How low can the lattice energy of rigid-ion CsGdF₄ be, over all crystal structures?

Ions are modelled as classical hard spheres with central point charges: Cs⁺ of radius 1.7 Å, Gd³⁺ of radius 1 Å and F⁻ of radius 1.35 Å. Two ions that don't overlap have the energy Z_i Z_j/r, with r in Å, so the unit is e²/(4πε₀ Å), about 14.4 eV. The radii only define a model, which needn't reproduce a real compound. Bound E₀, the infimum of the Ewald energy per formula unit over all periodic arrangements with the composition CsGdF₄, at any density and with any cell.

Bounds are rounded outwards (lower ones down, upper ones up), and the separate crystals' energies up. Gaps come from the printed bounds, as does the final percentage saved, which is rounded up.

Onsager spreads each charge over its ion's surface. By Newton's theorem no pair energy changes, and the total with the self-energies Z²/(2R) is a nonnegative field energy. So E₀ ≥ −(1/1.7 + 9/1 + 4/1.35)/2 ≈ −(0.5882 + 9 + 2.963)/2 ≥ −6.28. Shells of like sign may overlap, since that only lowers their repulsion. So the cations' shells can grow by δ if the anions' shrink by δ. The best δ solves 1/(1.7 + δ)² + 9/(1 + δ)² = 4/(1.35 − δ)², and δ = 0.42 gives E₀ ≥ −(1/2.12 + 9/1.42 + 4/0.93)/2 ≈ −(0.4717 + 6.338 + 4.3011)/2 ≥ −5.56.

The contact distances are Cs–Cs 3.4, Cs–Gd 2.7, Cs–F 3.05, Gd–Gd 2, Gd–F 2.35, F–F 2.7, and the radius ratios are 1.26 and 0.74. Each structure type (or its antitype) below has its free parameters tuned within a range and is shrunk until ions touch. Only the nearest shells are listed.
type | F around Cs | F around Gd | touching, to 0.5% | volume (Å³) | E, at most
TlAlF₄ (c/a = 1.72) | 8 at 3.73, 8 at 4.68 | 6 at 2.35, 16 at 5.25–5.26 | Gd–F | 179 | −4.298
zircon (c/a = 0.97) | 4 at 3.06, 4 at 3.90 | 4 at 2.35, 4 at 4.65 | Cs–F, Gd–F | 218 | −3.973
The first is P4/mmm with a = 4.700 and c/a = 1.72, Cs at (1/2, 1/2, 1/2), Gd at (0, 0, 0), F at (0, 1/2, 0) and (0, 0, 0.291). Separate crystals, CsF (CsCl type, −0.5779) + GdF₃ (Y(OH)₃ type, −3.9547), give −4.532, which is lower.
The TlAlF₄ type lies 1.262 above the better smearing bound. No shells overlap in it, so all of that is field energy.

More generally, replace each pair energy by a smooth h_ij(r) that is no larger beyond contact. If the matrix of Fourier transforms ĥ_ij(k) is positive semidefinite, the sum of h over all pairs and self-pairs is a sum of squares over k, so E₀ ≥ −[h_CsCs(0) + h_GdGd(0) + 4h_FF(0)]/2. A semidefinite program takes h_ij as a Gaussian-smoothed pair energy plus a polynomial in r² times a Gaussian, and interval arithmetic verifies it. Its dual is the relaxed optimum, a set of neighbour shells (uncertified, and counted only above 0.02 neighbours) that no crystal need have. Gaps are relative to the best lattice energy found.
method | F touching Cs | F touching Gd | h_CsCs(0), h_GdGd(0), h_FF(0) | lower bound | gap | seconds (per Gaussian width)
ionic radii | – | – | 0.588, 9.000, 0.741 | −6.28 | 39% | –
shifted radii | – | – | 0.472, 6.338, 1.075 | −5.56 | 23% | –
degree 3 | 3.99 | 14.8 | 0.431, 5.174, 1.136 | −5.075 | 12% | 0.3
degree 7 | 3.82 | 12.7 | 0.403, 5.038, 1.097 | −4.915 | 8.5% | 0.8
degree 15 | 3.62 | 12.5 | 0.399, 5.027, 1.093 | −4.899 | 8.1% | 1.2
degree 23 | 3.63 | 12.5 | 0.3994, 5.0259, 1.0924 | −4.898 | 8.1% | 2.4
So −4.898 ≤ E₀ ≤ −4.532.

nearest shells | relaxed optimum | TlAlF₄ type
Cs around Cs | 8.11 at 7.78 | 4 at 4.70, 4 at 6.65
Gd around Cs | 3.32 at 4.50, 3.39 at 6.99 | 8 at 5.23, 16 at 8.46
F around Cs | 3.63 at 3.05, 4.04 at 4.80 | 8 at 3.73, 8 at 4.68
Gd around Gd | 12.6 at 3.79, 20.2 at 6.18 | 4 at 4.70, 4 at 6.65
F around Gd | 12.5 at 2.35, 15.5 at 4.00 | 6 at 2.35, 16 at 5.25–5.26
F around F | 10.3 at 2.70, 17.5 at 4.24 | 6 at 3.32–3.33, 0.5 at 3.38
Without the hard cores between like charges, the bound falls to −4.985, and the optimum has F–F pairs at 2.47.

So forming CsGdF₄ from the separate crystals above can save at most 8.1% of their lattice energy.